A ladder of bounds on the lowest ¹A′, ³A′ and ³A″ levels of HeH₃³⁺ (trans chain, R = 1.5 bohr)

Two electrons move in the continuum around fixed nuclei: H(1), He, H(2) and H(3) form a chain with bonds R, bond angles of 120° and a dihedral angle of 180°, where R = 1.5. In atomic units Ĥ = h₁ + h₂ + 1/r₁₂, with h = −∇²/2 − 1/r_H(1) − 2/r_He − 1/r_H(2) − 1/r_H(3). Energies omit the nuclear repulsion, 1/1.5 + 2·2/1.5 + 1/2.598 + 2/2.598 + 1/3.969 ≈ 4.740. The point group is Cs, with H(1) at (1.35, 1.30, 0), He at (0.60, 0, 0), H(2) at (−0.90, 0, 0) and H(3) at (−1.65, −1.30, 0). In each of the sectors ¹A′ (totally symmetric), ³A′ and ³A″ (transforming like z), the levels are E₀ ≤ E₁ ≤ …, with each multiplet counted once. Enclose E₀.

Bounds are rounded outwards (lower ones and ρ down, upper ones up). Percentage gaps come from the printed numbers.

The simplest bound unites the centres. With the hydrogen-like g_A = −∇²/2 − 5/r_A, h = (1/5)g_H(1) + (2/5)g_He + (1/5)g_H(2) + (1/5)g_H(3), so dropping the repulsion and filling each g's shells gives at least −25 for singlets (1s²) and −15.625 for triplets (1s 2s). The states of h below −0.89 are counted by the eigenvalues above 1 of its Birman–Schwinger kernel. Expanding that in 1540 Sturmians, with a bound on the rest, shows that eigenvalue number 16 is at most 0.965, so there are only 15: 11×a′ + 4×a″. Gaussian orbitals |i⟩ approximate those, and 10×a′ + 4×a″ more allow for correlation. Bounds on their residuals prove h ≥ Σ eᵢ|i⟩⟨i| − 0.89(1 − P), where P projects on all 29. These are the main ones used below, with their radius about the centre of charge, their mean inverse distance from each kind of centre (which shows where they sit) and their e:

orbital | √⟨r²⟩ | ⟨1/r_H(1)⟩ | ⟨1/r_He⟩ | ⟨1/r_H(2)⟩ | ⟨1/r_H(3)⟩ | e
1a′ | 1.00 | 0.68 | 1.96 | 0.73 | 0.40 | −3.752
2a′ | 1.63 | 0.48 | 0.70 | 1.15 | 0.78 | −2.514
3a′ | 1.96 | 1.05 | 0.81 | 0.52 | 0.33 | −2.075
4a′ | 2.15 | 0.48 | 0.57 | 0.65 | 0.76 | −1.833
1a″ | 1.9 | 0.48 | 0.68 | 0.57 | 0.39 | −1.800
5a′ | 2.5 | 0.38 | 0.63 | 0.46 | 0.57 | −1.451
2a″ | 2.6 | 0.41 | 0.45 | 0.47 | 0.44 | −1.261
3a″ | 2.9 | 0.35 | 0.42 | 0.40 | 0.31 | −1.097
4a″ | 3.8 | 0.31 | 0.38 | 0.34 | 0.28 | −0.978

¹A′ has 21·22/2 (a′⊗a′) + 8·9/2 (a″⊗a″) = 267 configurations. ³A′ has 21·20/2 (a′⊗a′) + 8·7/2 (a″⊗a″) = 238 configurations. ³A″ has 21·8 (a′⊗a″) = 168 configurations. Without repulsion a configuration has its bare energy, the sum of its e. A state with an electron outside P is only known to lie above −3.752 − 0.89 = −4.642, a ceiling on every bound from these orbitals. Bazley's projection restores part of the repulsion: by Cauchy–Schwarz, 1/r₁₂ is at least the operator that is (Q r₁₂ Q)⁻¹ on a set Q of configurations and 0 elsewhere, so that replacement lowers every level.

Alone in Q, a configuration is lifted by 1/⟨r₁₂⟩, which is less than its true ⟨1/r₁₂⟩, while the others stay at their bare energies. The lowest few are:

sector | configuration | bare | ⟨r₁₂⟩ | bare + 1/⟨r₁₂⟩ | ⟨1/r₁₂⟩
¹A′ | (1a′)² | −3.752 − 3.752 = −7.504 | 1.110 | −6.60 | 1.23
¹A′ | 1a′ 2a′ | −3.752 − 2.514 = −6.266 | 1.792 | −5.71 | 0.746
¹A′ | 1a′ 3a′ | −3.752 − 2.075 = −5.827 | 1.744 | −5.25 | 0.793
¹A′ | 1a′ 4a′ | −3.752 − 1.833 = −5.585 | 2.207 | −5.13 | 0.602
³A′ | 1a′ 2a′ | −3.752 − 2.514 = −6.266 | 2.069 | −5.78 | 0.557
³A′ | 1a′ 3a′ | −3.752 − 2.075 = −5.827 | 1.955 | −5.32 | 0.592
³A′ | 1a′ 4a′ | −3.752 − 1.833 = −5.585 | 2.317 | −5.15 | 0.509
³A′ | 1a′ 5a′ | −3.752 − 1.451 = −5.203 | 2.508 | −4.80 | 0.474
³A″ | 1a′ 1a″ | −3.752 − 1.800 = −5.552 | 2.019 | −5.06 | 0.582
³A″ | 1a′ 2a″ | −3.752 − 1.261 = −5.013 | 2.706 | −4.64 | 0.432
³A″ | 1a′ 3a″ | −3.752 − 1.097 = −4.849 | 2.877 | −4.50 | 0.405
³A″ | 1a′ 4a″ | −3.752 − 0.978 = −4.730 | 3.588 | −4.45 | 0.349

With Q made of all configurations of the lowest orbitals (12 s in all), each sector's first two levels are bounded as follows:

orbitals | size of Q in ¹A′ | E₀ ≥ | E₁ ≥ | size of Q in ³A′ | E₀ ≥ | E₁ ≥ | size of Q in ³A″ | E₀ ≥ | E₁ ≥
1 | 1 | −6.603 | −6.266 | 0 | −6.266 | −5.827 | 0 | −5.552 | −5.013
2 | 3 | −6.592 | −5.827 | 1 | −5.827 | −5.783 | 0 | −5.552 | −5.013
3 | 6 | −6.573 | −5.683 | 3 | −5.779 | −5.585 | 0 | −5.552 | −5.013
4 | 10 | −6.567 | −5.679 | 6 | −5.771 | −5.314 | 0 | −5.552 | −5.013
6 | 16 | −6.550 | −5.669 | 10 | −5.768 | −5.309 | 5 | −5.051 | −5.013
9 | 31 | −6.548 | −5.653 | 22 | −5.759 | −5.307 | 14 | −5.048 | −4.849
15 | 76 | −6.541 | −5.652 | 61 | −5.757 | −5.296 | 44 | −5.035 | ceiling
22 | 157 | −6.525 | −5.632 | 135 | −5.750 | −5.290 | 96 | −5.032 | ceiling
29 | 267 | −6.481 | −5.619 | 238 | −5.742 | −5.271 | 168 | −5.016 | ceiling

For a normalized ψ of K symmetrized correlated Gaussians, λ = ⟨Ĥ⟩ is an upper bound and r = (Ĥ − λ)ψ is the residual. If λ < ρ ≤ E₁, then (Ĥ − E₀)(Ĥ − ρ) ≥ 0, which gives Temple's E₀ ≥ λ − ‖r‖²/(ρ − λ). Even with half its kinetic energy, h is certified to stay above −6.3. So with T the electrons' kinetic energy and any s > 0, Ĥ + c ≥ (T + s)/2 for c = 12.6 + s/2. Dividing the product by Ĥ + c discounts the residual's short wavelengths, and gives the weighted bound E₀ ≥ λ − μ(ρ + c)/(ρ − λ) for a certified μ ≥ 2⟨r|(T + s)⁻¹|r⟩. Both norms are rounded up far enough to cover the rounding of λ.

¹A′ has ρ = −5.619, s = 2 and c = 13.6:

K | λ | ‖r‖² | μ | Temple's bound | weighted bound | seconds
4 | −6.347 | 4.75 | 0.129 | −12.88 | −7.762 | 0.1
8 | −6.394 | 3.59 | 0.0640 | −11.03 | −7.054 | 0.3
16 | −6.414 | 2.31 | 0.0181 | −9.32 | −6.596 | 0.5
32 | −6.4215 | 1.35 | 0.00464 | −8.11 | −6.4677 | 1.0
64 | −6.42309 | 0.650 | 0.000703 | −7.232 | −6.43007 | 2.5
128 | −6.423329 | 0.275 | 8.84×10⁻⁵ | −6.766 | −6.424207 | 8.8
256 | −6.423358 | 0.0911 | 1.26×10⁻⁵ | −6.537 | −6.423484 | 33

In the last row ρ − λ = 0.804358, so the weighted bound subtracts 1.26×10⁻⁵·7.981/0.804358 ≤ 0.000126.

³A′ has ρ = −5.271, s = 2 and c = 13.6:

K | λ | ‖r‖² | μ | Temple's bound | weighted bound | seconds
4 | −5.622 | 3.99 | 0.141 | −17.0 | −8.968 | 0.1
8 | −5.690 | 3.69 | 0.0797 | −14.50 | −7.275 | 0.2
16 | −5.720 | 1.98 | 0.0270 | −10.13 | −6.221 | 0.4
32 | −5.730 | 1.20 | 0.00653 | −8.35 | −5.849 | 1.0
64 | −5.7329 | 0.697 | 0.00128 | −7.25 | −5.7560 | 2.9
128 | −5.73345 | 0.267 | 0.000200 | −6.311 | −5.73706 | 9.0
256 | −5.733515 | 0.129 | 2.42×10⁻⁵ | −6.013 | −5.733951 | 34

In the last row ρ − λ = 0.462515, so the weighted bound subtracts 2.42×10⁻⁵·8.329/0.462515 ≤ 0.000436.

³A″ has ρ = −4.642, s = 5 and c = 15.1:

K | λ | ‖r‖² | μ | Temple's bound | weighted bound | seconds
4 | −4.956 | 3.05 | 0.0538 | −14.67 | −6.748 | 0.2
8 | −4.990 | 2.16 | 0.0228 | −11.20 | −5.676 | 0.4
16 | −5.002 | 1.20 | 0.00795 | −8.34 | −5.233 | 0.8
32 | −5.0063 | 0.786 | 0.00207 | −7.17 | −5.0658 | 2.0
64 | −5.0072 | 0.395 | 0.000479 | −6.09 | −5.0210 | 5.1
128 | −5.00748 | 0.175 | 0.000124 | −5.487 | −5.01103 | 16
256 | −5.00751 | 0.101 | 5.50×10⁻⁵ | −5.284 | −5.00909 | 50

In the last row ρ − λ = 0.36551, so the weighted bound subtracts 5.50×10⁻⁵·10.458/0.36551 ≤ 0.00158.

Here are the lower bounds together. In brackets is each one's gap to the best upper bound, relative to the ionization energy (the ion's ground energy, from a separate trial function, less this level's upper bound: −3.750 + 6.423 = 2.673 for ¹A′, −3.750 + 5.733 = 1.983 for ³A′, −3.750 + 5.007 = 1.257 for ³A″).

method | ¹A′ | ³A′ | ³A″
united centres | −25 (695%) | −15.625 (499%) | −15.625 (845%)
bare | −7.504 (40%) | −6.266 (27%) | −5.552 (43%)
Bazley, one configuration | −6.603 (6.7%) | −5.827 (4.7%) | −5.057 (3.9%)
Bazley, 29 orbitals | −6.481 (2.2%) | −5.742 (0.43%) | −5.016 (0.68%)
Temple | −6.537 (4.3%) | −6.013 (14%) | −5.284 (22%)
weighted | −6.423484 (0.0047%) | −5.733951 (0.022%) | −5.00909 (0.13%)
E₀ ∈ | [−6.423484, −6.423358] | [−5.733951, −5.733515] | [−5.00909, −5.00751]

³A′ − ¹A′ is in [0.689407, 0.689969], and the first row whose bound on ³A′ proves that order is "bare". ³A″ − ¹A′ is in [1.414268, 1.415974], and the first row whose bound on ³A″ proves that order is "bare". Adding at least 4.740 for the centres puts ¹A′ above −1.684, at least 1.163 above separated ground-state He + H⁺ + H⁺ + H⁺ (at most −(2 − 5/16)² ≤ −2.847, by a screened 1s² trial function). Adding at least 4.740 for the centres puts ³A′ above −0.994, at least 1.506 above separated ground-state He⁺ + H + H⁺ + H⁺ (−2 − 1/2 = −2.5). The lowest triplet is ³A′, as the same methods give ³A″ ≥ −5.00909. The last trial functions have these means, which are not bounds (Σ runs over the electrons, and equivalent centres are averaged):

state | kinetic energy | r₁₂ | 1/r₁₂ | Σ1/r_H(1) | Σ1/r_He | Σ1/r_H(2) | Σ1/r_H(3)
¹A′ | 3.003 | 1.41 | 0.937 | 1.335 | 3.313 | 1.552 | 0.849
³A′ | 3.035 | 2.27 | 0.502 | 1.128 | 2.544 | 1.783 | 1.272
³A″ | 2.622 | 2.33 | 0.503 | 1.111 | 2.481 | 1.265 | 0.795